Using the spin of an open shell in a 2-RDM bound: 7 electrons in 6 orbitals of the radical C#C[S] with its C1–C2 bond stretched to 2.65 Å

The radical C₂HS (SMILES C#C[S], with its heavy atoms numbered from the left), with its C1–C2 bond stretched from 1.22 to 2.65 Å. It lies along z. Bond lengths in Å: C2–S 1.63. We keep 7 electrons in 6 atom-centred combinations of ROHF/6-31G orbitals of the doublet, and freeze the other 22. They are 1 = sp(C2), 2 = px(C2), 3 = px(S), 4 = px(C1), 5 = py(C1), 6 = sp(C1).

H = Σ h_pq E_pq + ½ Σ (pq|rs)(E_pq E_rs − δ_qr E_ps), where E_pq = a_p†a_q + b_p†b_q, and a and b annihilate up and down electrons. Our bounds are for this finite model, defined by these rounded integrals, with h_pq = h_qp, (pq|rs) = (qp|rs) = (rs|pq) and all others zero. All energies are in millihartree.
h11 = −2529, h22 = −2233, h33 = −1672, h44 = −2046, h55 = −2062, h66 = −2302, h16 = −64, h23 = −86, h24 = 2, h34 = −3
(11|11) = 662, (11|22) = 570, (11|33) = 238, (11|44) = 224, (11|55) = 225, (11|66) = 283, (22|22) = 620, (22|33) = 277, (22|44) = 192, (22|55) = 192, (22|66) = 233, (33|33) = 489, (33|44) = 120, (33|55) = 121, (33|66) = 136, (44|44) = 548, (44|55) = 498, (44|66) = 533, (55|55) = 561, (55|66) = 540, (66|66) = 698
(12|12) = 98, (13|13) = 1, (15|15) = 1, (16|16) = 4, (23|23) = 3, (24|24) = 1, (26|26) = 1, (45|45) = 28, (46|46) = 40, (56|56) = 41
(11|16) = −8, (11|23) = −13, (11|24) = −5, (11|34) = 1, (22|16) = −5, (22|23) = −8, (22|24) = −8, (22|34) = 1, (33|23) = −3, (33|24) = −2, (33|34) = 1, (44|16) = −14, (44|23) = −1, (44|24) = −3, (44|34) = 2, (55|16) = −15, (55|23) = −1, (55|24) = −3, (55|34) = 2, (66|16) = −17, (66|23) = −2, (66|24) = −2, (66|34) = 2
(12|13) = −7, (12|26) = 2, (12|36) = 1, (12|46) = 6, (14|46) = −1, (16|23) = 1, (16|24) = 1, (26|46) = 1

How cheaply can we narrow the window on the energy E of the lowest doublet, and how much comes from its spin alone? The variational 2-RDM (two-electron reduced density matrix) lower bound, or bootstrap, is a semidefinite program. Its unknowns are the one- and two-body moments (expectation values), and it minimizes ⟨H⟩ under conditions that the true state meets. The moments that it finds, the minimizer, need not be those of any state. They can be taken real, and averaged over spin rotations and the changes of orbitals' signs that leave H unchanged. For an open shell, averaging over rotations makes the program smaller but the bound weaker. We start with the sum rules ⟨N⟩ = 7, ⟨E_pq N⟩ = 7⟨E_pq⟩ and ⟨S²⟩ = ¾, and with ⟨O†O⟩ ≥ 0 for every O that removes two electrons (the P condition), adds two (Q) or moves one (G). Our plan from the start is to take the state with Sz = S in place of the average over rotations. In the first step we compare that with some cheap conditions, and then we set a target for the gap. At each later step we try further conditions, going on to larger ones, up to a limit, if none gains much. We shortlist them by their results, and from that list keep the cheapest that meets the target, or else the cheapest that gains at least three quarters as much as the best.

For orbital 1, say, α1 = a1†a1, β1 = b1†b1, α1′ = 1 − α1, n1 = E11, m1 = 2 − n1, q1 = n1 − 1, S1 is its spin, and s1 projects on single occupation. A configuration lists the number of electrons in each orbital. The upper bound comes from a trial state, here the lowest doublet eigenvector, at −9136.37. Its main configurations, with their weights rounded down, are 211210 25.7%, 202210 21.9%, 112111 19.2%, 212110 7.8%, 121111 6.5%, 111211 4.5%. Numbers are computed in floating point unless they are called proved. Proved bounds are rounded outwards. Unproved energies and gains can be off by 1 in their last digit, as we round them so that they add up. Working uses the printed numbers, an expectation value given without working uses the unrounded moments, and a 0 may be a small number rounded.

Step 1. P, Q and G give −9185.23, which leaves a gap of 48.86. We show a few of the moments, rounded, in units of 10⁻³. We mostly pick ones that differ a lot from the trial state's, or that a test below depends on.
moment | meaning | trial state | minimizer
q2 | excess electrons in px(C2) | −164 | −111
q4 | excess electrons in px(C1) | 493 | 84
s4 | px(C1) singly occupied | 364 | 903
S1·S5 | spin correlation of sp(C2) and py(C1) | −72 | −178
S1·S6 | spin correlation of sp(C2) and sp(C1) | −213 | −256
S2·S5 | spin correlation of px(C2) and py(C1) | −98 | −232
E65² | a pair from py(C1) to sp(C1) | 0 | −79
Against the trial state, the minimizer changes the terms of H that move no electrons by −89.0. Among the others, it saves most on moving a pair from py(C1) to sp(C1) (−3.2), then a pair from sp(C2) to px(C2) (−1.4).

In this step we search separately for inequalities that involve the total spin, and reserve up to two numbered tests for them, even if other kinds of test promise more. To find the other numbered tests, we scan thousands of simple inequalities and equations at the minimizer, and pick a few that it breaks, favouring short ones with a large estimated gain. For contrast, we sometimes add one that it meets.

(1) Let T = S1 + S2 + S3, the spin of sp(C2), px(C2) and px(S), and R = S − T. They must couple to spin ½, so T·S = ½(S² + T² − R²) is 0 if T² = 0, and otherwise has these ranges: T² = ¾, −¼ to ¾; T² = 2, −½ to 1; T² = 15/4, −¾ to 5/4. So T² + 3 T·S ≥ 0.
⟨T²⟩ = ⟨¾ s1 + ¾ s2 + ¾ s3 + 2 S1·S2 + 2 S1·S3 + 2 S2·S3⟩ = ¾(355) + ¾(637) + ¾(438) + 2(55) + 2(23) + 2(−206) = 816.5
⟨T·R⟩ = ⟨S1·S4 + S1·S5 + S1·S6 + S2·S4 + S2·S5 + S2·S6 + S3·S4 + S3·S5 + S3·S6⟩ = −111 + (−178) + (−256) + (−252) + (−232) + (−139) + (−150) + (−72) + (−75) = −1465
With T·S = T² + T·R, ⟨T² + 3 T·S⟩ = ⟨4 T² + 3 T·R⟩ = 4(816.5) + 3(−1465) = −1129, which is impossible. The trial state gives 210. Mixing in 1129/1339 ≈ 84% of the trial state would repair it, so alone it can close at most that much of the gap.

(2) While sp(C2) holds one electron, the other orbitals have spin 0 or 1, to make ½ in all. Then S1·S = ½(S² + S1² − (S − S1)²) is ¾ or −¼. So S1·S ≥ −¼ s1.
⟨S1·S⟩ = ⟨¾ s1 + S1·S2 + S1·S3 + S1·S4 + S1·S5 + S1·S6⟩ = ¾(355) + 55 + 23 + (−111) + (−178) + (−256) ≈ −201
⟨¼ s1 + S1·S⟩ = ¼(355) + (−201) ≈ −112, which is impossible. The trial state gives 27.4. So alone it can close at most 112/139.4 ≈ 80% of the gap.

(3) X = q2 + q3, the electrons in px(C2) and px(S) less 2, takes integer values, so X² ≥ X.
⟨X⟩ = ⟨q2 + q3⟩ = −111 + 546 = 435
⟨X²⟩ = ⟨2 − s2 − s3 + 2 q2q3⟩ = 2000 − 637 − 438 + 2(−290) = 345
⟨½X(X − 1)⟩ = ½(345) − ½(435) = −45, which is impossible. The trial state gives 8.2. So alone it can close at most 45/53.2 ≈ 85% of the gap.

Erdahl's T1 condition is ⟨O†O + OO†⟩ ≥ 0 for any sum O of products of three annihilators. The three-body terms cancel. T2 is like T1, but for products of a creator followed by two annihilators. Braces limit O to some orbitals. Three sets in braces give the orbitals for each of O's three factors. Doublet or quartet limits O to that spin.
A condition's cost is its number of Lagrange multipliers: one for an equation or inequality, and r(r + 1)/2 for each spin block with r rows, which makes 2034 for P, Q and G. Its least eigenvalue is that of its matrix at the current minimizer, in the moments' units, with a row for each distinct product of operators. Its gain is the rise in the bound when we add it and solve again.
Instead of averaging over rotations, we can take the member |ψ⟩ of the multiplet with Sz = S. Its up and down moments are then separate unknowns, the sum rules say that N↑ − 4, N↓ − 3 and S₊ = Σ a_p†b_p annihilate it, and each block has one change in Sz instead of one spin.
To search for good orbitals for a type of condition, we estimate the gains of many choices, solve with up to three of the most promising, and list the best. Other candidates may just take the orbitals of a numbered test. In all we solve with 17 conditions, and list 9.
condition | cost | least eigenvalue | gain
(2) alone | 1 | – | 3.41
(1) alone | 1 | – | 15.33
(3) alone | 1 | – | 2.14
(2) for every choice of orbitals | 6 | – | 10.43
(1) for every choice of orbitals | 20 | – | 15.33
T2 on {1,5,6} | 423 | −35 | 1.58
T1 on {1,2,3,4,6} | 875 | −43 | 11.93
quartet T2 on {1,2,3,4,5,6}†{1,3,5,6}{2,3,5,6} | 1830 | −52 | 8.36
P, Q and G for Sz = S | 5772 | – | 25.76
Taking Sz = S gains most in this table, but we put a low cap on the others' cost. Adding all of T1 instead would gain 16.42 at a cost of 2695. As planned, we take Sz = S from now on, and the gap falls to 23.10. We set a target of 2.

Step 2.
moment | meaning | trial state | minimizer
q4 | excess electrons in px(C1) | 493 | 189
s4 | px(C1) singly occupied | 364 | 722
α4 − β4 | spin density of px(C1) | 179 | 493
α5 − β5 | spin density of py(C1) | 917 | 639
E61 | an electron from sp(C2) to sp(C1) | 541 | 561

The negative eigenvalues of the whole T1 matrix, over spin orbitals, add up to −593 in those units, with most weight on products of the orbitals 126 (13%), 556 (6%), 223 (6%) and 234 (5%). Those of T2 add up to −1990, led by 1†16 (5%), 5†12 (5%), 6†12 (3%) and 1†12 (3%).

Spin-resolved P, Q and G count only the part of O|ψ⟩ whose spin equals its Sz = M ≥ 0. With O′ = [S₊, O] and O″ = [S₊, O′], its squared norm is ⟨O†O⟩ − ⟨O′†O′⟩/(2M + 2) + ⟨O″†O″⟩/(2(2M + 2)(2M + 3)).
(4) O = a1†b2† + b1†a2† leads to M = ½, and has O′ = 2 a1†a2† and O″ = 0.
⟨O†O⟩ = ⟨α1′ + β1′ − β1′α2 − α1′β2 − 2 a1†b2†b1a2⟩ = 283 + 154 − 104 − 246 − 2(−31) = 149
⟨O′†O′⟩ = ⟨4 α1′ − 4 α1′α2⟩ = 4(283) − 4(109) = 696
So the part with that spin has a squared norm proportional to 3⟨O†O⟩ − ⟨O′†O′⟩ = 3(149) − 696 = −249, which is impossible. The trial state gives 55. So alone it can close at most 249/304 ≈ 82% of the gap.

(5) In a doublet, the spins of px(C1) and py(C1) are correlated equally along every axis, since S4·S5 − 3 S4z S5z has spin 2, which can't couple ½ to ½.
⟨S4·S5 − 3 S4z S5z⟩ = ⟨−½ α4α5 + ½ β4α5 + ½ α4β5 − a4†b5†b4a5 − ½ β4β5⟩ = −½(713) + ½(330) + ½(193) − (−44) − ½(1) = −51.5, which is impossible.

(6) X = α2 + α3 − β4 − β5 takes integer values, so X(X − 1) ≥ 0.
⟨½X(X − 1)⟩ = ⟨β4 + β5 + α2α3 − α2β4 − α2β5 − α3β4 − α3β5 + β4β5⟩ = 348 + 227 + 129 − 155 − 128 − 262 − 178 + 1 = −18, which is impossible. The trial state gives 11.5. So alone it can close at most 18/29.5 ≈ 61% of the gap.

We can ask that a few orbitals have a positive reduced density matrix, with only the electron numbers and spins that the other orbitals can complete. Its higher moments are new unknowns, shared with any other condition on those orbitals. The quadrupole sum rules say that all two-body operators of spin 2 have zero expectation in a doublet.
We solve with 15 conditions, and list 11.
condition | cost | least eigenvalue | gain
(4) alone | 1 | – | 0.48
(6) alone | 1 | – | 0.17
T1 on {1,2,3} | 92 | −24 | 2.34
quadrupole sum rules | 120 | – | 2.65
density matrix of {1,2,6} | 218 | – | 3.57
spin-resolved P | 786 | −68 | 2.76
spin-resolved Q | 786 | −63 | 2.29
T1 on {1,2}{1,2,3}{2,3,4,6} | 1048 | −39 | 8.02
T2 on {1,5,6} | 1422 | −34 | 0.31
T2 on {4,5}†{1,6}{2,3,4} | 1488 | −49 | 2.65
spin-resolved G | 3294 | −105 | 5.98
We keep T1 on {1,2}{1,2,3}{2,3,4,6}, and the gap falls to 15.08.

Step 3.
moment | meaning | trial state | minimizer
q4 | excess electrons in px(C1) | 493 | 274
s4 | px(C1) singly occupied | 364 | 583
α5 − β5 | spin density of py(C1) | 917 | 702
α6 − β6 | spin density of sp(C1) | 90 | 276
E65² | a pair from py(C1) to sp(C1) | 0 | −41

The negative eigenvalues of T1 add up to −340, led by 456 (9%), 556 (7%), 125 (6%) and 235 (6%). Those of T2 add up to −1405, led by 1†16 (4%), 6†12 (3%), 5†12 (3%) and 1†12 (2%).

(7) In a doublet, the spins of sp(C2) and sp(C1) are correlated equally along every axis, since 3 S1z S6z − S1·S6 has spin 2, which can't couple ½ to ½.
⟨3 S1z S6z − S1·S6⟩ = ⟨−½ α1′α6 + ½ β1′α6 + ½ α1′β6 + a1†b6†b1a6 − ½ β1′β6⟩ = −½(270) + ½(30) + ½(21) + 163 − ½(129) = −11, which is impossible.

(8) O = 4 a1†b2† + a1†b4† leads to M = ½, and has O′ = 4 a1†a2† + a1†a4† and O″ = 0.
⟨O†O⟩ = ⟨17 α1′ − 16 α1′β2 − α1′β4 − 8 b4†b2α1′⟩ = 17(271) − 16(231) − 51 − 8(55) = 420
⟨O′†O′⟩ = ⟨17 α1′ − 16 α1′α2 − α1′α4 − 8 a4†a2α1′⟩ = 17(271) − 16(113) − 238 − 8(40) = 2241
So the part with that spin has a squared norm proportional to 3⟨O†O⟩ − ⟨O′†O′⟩ = 3(420) − 2241 = −981, which is impossible. The trial state gives 151.

We solve with 16 conditions, and list 11.
condition | cost | least eigenvalue | gain
(8) alone | 1 | – | 0.63
T2 on {1,2} | 116 | 82 | 0.00
quadrupole sum rules | 120 | – | 1.74
density matrix of {2,3,5} | 218 | – | 0.59
T1 on {5}{1,5,6}{2,4,5} | 292 | −27 | 0.34
density matrices of all pairs | 390 | – | 0.01
T1 on {1,4,5,6} | 620 | −32 | 1.41
spin-resolved Q | 786 | −58 | 2.09
spin-resolved P | 786 | −63 | 2.57
T2 on {1,5,6}†{1,6}{2,3} | 1488 | −22 | 0.58
spin-resolved G | 3294 | −71 | 4.48
We keep spin-resolved G, and the gap falls to 10.60.

Step 4. The unit is now 10⁻⁴.
moment | meaning | trial state | minimizer
s5 | py(C1) singly occupied | 10000 | 8809
α5 − β5 | spin density of py(C1) | 9174 | 7356
α6 − β6 | spin density of sp(C1) | 898 | 2141
S4·S5 | spin correlation of px(C1) and py(C1) | 848 | 240
E21² | a pair from sp(C2) to px(C2) | −803 | −1005
Against the trial state, the minimizer changes the terms of H that move no electrons by −19.7. Among the others, it saves most on moving a pair from sp(C2) to px(C2) (−2.0), then a pair from px(C1) to py(C1) (−1.9), then a pair from py(C1) to sp(C1) (−1.7).

The negative eigenvalues of T1 add up to −2235, led by 456 (10%), 166 (8%), 146 (7%) and 223 (6%). Those of T2 add up to −9186, led by 1†16 (5%), 6†12 (3%), 6†16 (3%) and 6†23 (3%).

(9) W = 8 S1·S6 + 3 S1·S5 vanishes unless sp(C2) has an unpaired electron. If only orbital 6 has one too, W ≥ −6, and if only 5 has, W ≥ −9/4. If both have, W is 11/4 in the quartet and −25/4 or ¾ in the doublets. So W ≥ −(25/4) s1.
⟨(25/4) s1 + 8 S1·S6 + 3 S1·S5⟩ = (25/4)(3338) + 8(−2260) + 3(−698) = 688.5, so it holds. The trial state gives 1439.

(10) In a doublet, the spins of px(S) and px(C1) are correlated equally along every axis, since S3·S4 − 3 S3z S4z has spin 2, which can't couple ½ to ½.
⟨S3·S4 − 3 S3z S4z⟩ = ⟨−½ α3α4 + ½ β3α4 + ½ α3β4 − a3†b4†b3a4 − ½ β3β4⟩ = −½(5457) + ½(6017) + ½(4082) − 506 − ½(3805) = −87.5, which is impossible.

We solve with 23 conditions, and list 12. From a long list like this one we also drop some at random, but never the best of all.
condition | cost | least eigenvalue | gain
T2 on {1,2} | 116 | 857 | 0.00
quadrupole sum rules | 120 | – | 0.37
density matrix of {1,5,6} | 218 | – | 0.07
density matrix of {2,3,4} | 218 | – | 0.46
T1 on {1,4,5,6} | 620 | −180 | 1.12
spin-resolved Q | 786 | −38 | 0.24
spin-resolved P | 786 | −4.8 | 0.03
T2 on {2,3,4} | 1422 | −40 | 0.01
T2 on {1,5,6}†{4,5,6}{4,5,6} | 1422 | −122 | 0.12
T1 on {1,2,4,5,6} | 2660 | −188 | 1.57
T2 on {1,4,5,6} | 8432 | −178 | 1.10
all of T1 | 8610 | −216 | 3.11
The last addition has cut the gain of spin-resolved Q from 2.09 to 0.24. We keep all of T1, and the gap falls to 7.49.

Step 5.
moment | meaning | trial state | minimizer
m1 | holes in sp(C2) | 3615 | 3369
α5 − β5 | spin density of py(C1) | 9174 | 7825
α6 − β6 | spin density of sp(C1) | 898 | 1830
S4·S5 | spin correlation of px(C1) and py(C1) | 848 | 76
E21² | a pair from sp(C2) to px(C2) | −803 | −1025

The whole T1 matrix has hardly any negative part. The negative eigenvalues of T2 add up to −3026, led by 1†16 (12%), 3†16 (5%), 1†12 (4%) and 1†23 (3%).

(11) This tests the amplitude for moving an electron from px(C2) to px(C1) with the T2 operators u = a1†b1b6, v = a2†b2b6, w = a3†b3b6 and x = a4†b2b6, writing (u,v) for ⟨u†v + vu†⟩.
(u,u) = ⟨α1′β1β6 + α1β1′β6′⟩ = ⟨β1′ − α1′β1′ + α1′β6 − β1′β6⟩ = 1398 − 156 + 119 − 1296 = 65
(v,v) = ⟨α2′β2β6 + α2β2′β6′⟩ = ⟨α2 − α2β2 − α2β6 + β2β6⟩ = 3780 − 1140 − 1032 + 898 = 2506
(w,w) = ⟨α3′β3β6 + α3β3′β6′⟩ = ⟨α3 − α3β3 − α3β6 + β3β6⟩ = 7500 − 5393 − 1551 + 1599 = 2155
(x,x) = ⟨β2α4′β6 + β2′α4β6′⟩ = ⟨α4 − β2α4 + β2β6 − α4β6⟩ = 7749 − 3977 + 898 − 1038 = 3632
(u,v) = ⟨−a1†b2†b1a2⟩ = 276
(u,w) = ⟨−a1†b3†b1a3⟩ = 51
(u,x) = ⟨−a4†b1†b2a1⟩ = −2
(v,w) = ⟨−a2†b3†b2a3⟩ = −1731
(v,x) = ⟨a4†a2 − a4†a2β2 − a4†a2β6⟩ = 1462 − 592 − 231 = 639
(w,x) = ⟨−a4†b3†b2a3⟩ = 449
For O = 9u − 3v − 3w + x, (O,O) = 81(65) + 9(2506) + 9(2155) + 3632 − 54(276) − 54(51) + 18(−2) + 18(−1731) − 6(639) − 6(449) = −4534, which is impossible. The trial state gives 8731.

T2′ extends T2 by letting each of its two squares add its own single annihilators, on any of the same orbitals, to O.
We solve with 11 conditions, and list 10.
condition | cost | least eigenvalue | gain
(11) with any coefficients | 10 | −47 | 0.14
quadrupole sum rules | 120 | – | 0.25
density matrix of {1,2,6} | 218 | – | 1.20
density matrices of all pairs | 390 | – | 0.03
spin-resolved Q | 786 | −38 | 0.28
spin-resolved P | 786 | 0 | 0.00
T1 on {1,2,4,5,6} | 2660 | 2.8 | 0.00
T2 on {1,2,3,6}†{1,6}{1,2,3,4,6} | 9368 | −129 | 0.82
T2 on {1,2,3,4,6}†{1,6}{1,2,3,4,6} | 14600 | −138 | 1.14
T2′ on {1,2,3,4,6}†{1,2,3,6}{1,2,3,4,6} | 35130 | −185 | 4.42
We keep T2′ on {1,2,3,4,6}†{1,2,3,6}{1,2,3,4,6}, and the gap falls to 3.07.

Step 6.
moment | meaning | trial state | minimizer
s5 | py(C1) singly occupied | 10000 | 9517
α5 − β5 | spin density of py(C1) | 9174 | 8032
α6 − β6 | spin density of sp(C1) | 898 | 1904
S4·S5 | spin correlation of px(C1) and py(C1) | 848 | 256
E21² | a pair from sp(C2) to px(C2) | −803 | −945

The negative eigenvalues of T2 add up to −164, led by 5†23 (18%), 6†16 (15%), 1†16 (7%) and 5†12 (5%).

(12) In a doublet, the spins of px(C1) and py(C1) are correlated equally along every axis, since 3 S4z S5z − S4·S5 has spin 2, which can't couple ½ to ½.
⟨3 S4z S5z − S4·S5⟩ = ⟨½ α4α5 − ½ β4α5 − ½ α4β5 + a4†b5†b4a5 + ½ β4β5⟩ = ½(6989) − ½(5826) − ½(865) + (−181) + ½(2) = −31, which is impossible.

We solve with 7 conditions, and list 6.
condition | cost | least eigenvalue | gain
quadrupole sum rules | 120 | – | 0.19
density matrix of {1,2,3} | 218 | – | 0.04
density matrices of all pairs | 390 | – | 0.00
spin-resolved P | 786 | −1.2 | 0.01
spin-resolved Q | 786 | −15 | 0.12
T2 on {1,2,3,4,5,6}†{1,2,6}{1,2,3,4,5,6} | 60246 | −29 | 0.74
We keep T2 on {1,2,3,4,5,6}†{1,2,6}{1,2,3,4,5,6}, and the gap falls to 2.33.

We stop here, as the conditions have grown too costly.

The bound falls short of the target. All three spin-resolved conditions and the quadrupole sum rules, in place of our additions, would leave 16.21. Leaving out each addition in turn would lose 0.00, 0.68, 0.49, 0.50 and 0.74. For comparison, P, Q and G for Sz = S would leave 10.23 with all of T1 at a cost of 8610, or 4.86 with all of T2′ at a cost of 109632.

For the conditions that we kept, the Lagrange multipliers write H as a constant plus terms with nonnegative expectation values (a sum-of-squares certificate, too long to print). Rounding them and the trial state, checking in exact arithmetic and rounding the result outwards proves −9138.70 ≤ E ≤ −9136.36.
Evaluating the certificate in the trial state shows where the remaining gap is, rounded so as to add up: 0.08 in P, 0.19 in Q, 0.01 in G, 0.30 in spin-resolved G, 0.36 in all of T1, 0.68 in T2′ on {1,2,3,4,6}†{1,2,3,6}{1,2,3,4,6} and 0.71 in T2 on {1,2,3,4,5,6}†{1,2,6}{1,2,3,4,5,6}. The other condition has under 0.01.